The saturation field of a spin-½ Heisenberg strip with two sites, one triangle and one square per cell

Each cell n ∈ ℤ has spins aₙ and bₙ of length ½ (ħ = 1), and

H = H₀ − h Sᶻ_total, with H₀ = Σₙ [aₙ·bₙ + aₙ·aₙ₊₁ + aₙ·aₙ₊₂ + bₙ·bₙ₊₂].

Bracket h_sat, the least h at which the polarized state is a ground state.

Upper bounds are rounded up.

The polarized state has ⟨H₀⟩ = 1 per cell. A magnon (one spin lowered by a step) of momentum k costs an eigenvalue of h + T, where the Hermitian matrix T has

T_aa = −2.5 + cos k + cos 2k, T_bb = −1.5 + cos 2k, T_ab = 0.5.

With u = cos k, det(h + T) = h² + 4u²h + uh − 6h + 4u⁴ + 2u³ − 12u² − 2.5u + 8.5. This is h(h − 1) at k = 0 and h² − 3h + 1 at k = π. Over all k, the largest root in h occurs at k ≈ 0.571π. Below it a magnon lowers the energy, so h_sat ≥ h₁ ≈ 3.801939.

For each spin let ν = ½ − Sᶻ and β = S⁺. Then, summing the quadratic form over sites, H = const + β†(h + T)β + V, with

V = Σₙ [ν(aₙ)ν(bₙ) + ν(aₙ)ν(aₙ₊₁) + ν(aₙ)ν(aₙ₊₂) + ν(bₙ)ν(bₙ₊₂)].

Every part is nonnegative at h₁, so h_sat = h₁ exactly.

For comparison, H is the sum of the translates of

K = (1/2) (a₂·b₂ + a₃·b₃ + a₂·a₃ + a₃·a₄) + a₂·a₄ + b₁·b₃ − h[(1/3) (aᶻ₂ + aᶻ₃ + aᶻ₄ + bᶻ₁ + bᶻ₂ + bᶻ₃)],

whose polarized state lies below all its states with 1, 2, 3 and 4 magnons beyond h ≈ 4.2913, 3.917, 2.676 and 1.958 respectively (no larger number needs more than the highest of these), so h_sat ≤ 4.292. Adding to K the best terms that cancel between translates gives 3.80194.

With coupling g on bₙ·bₙ₊₂, the cluster a₁…b₄ confirms each h₁ as h_sat to 0.00001:

g | h₁ | reached at
−1 | 3.6745 | k ≈ 0.581π
0.25 | 3.7160 | k ≈ 0.580π
0.5 | 3.7339 | k ≈ 0.579π
1.5 | 4.0285 | k ≈ 0.537π
2 | 4.7086 | k ≈ 0.506π
3 | 6.5812 | k ≈ 0.501π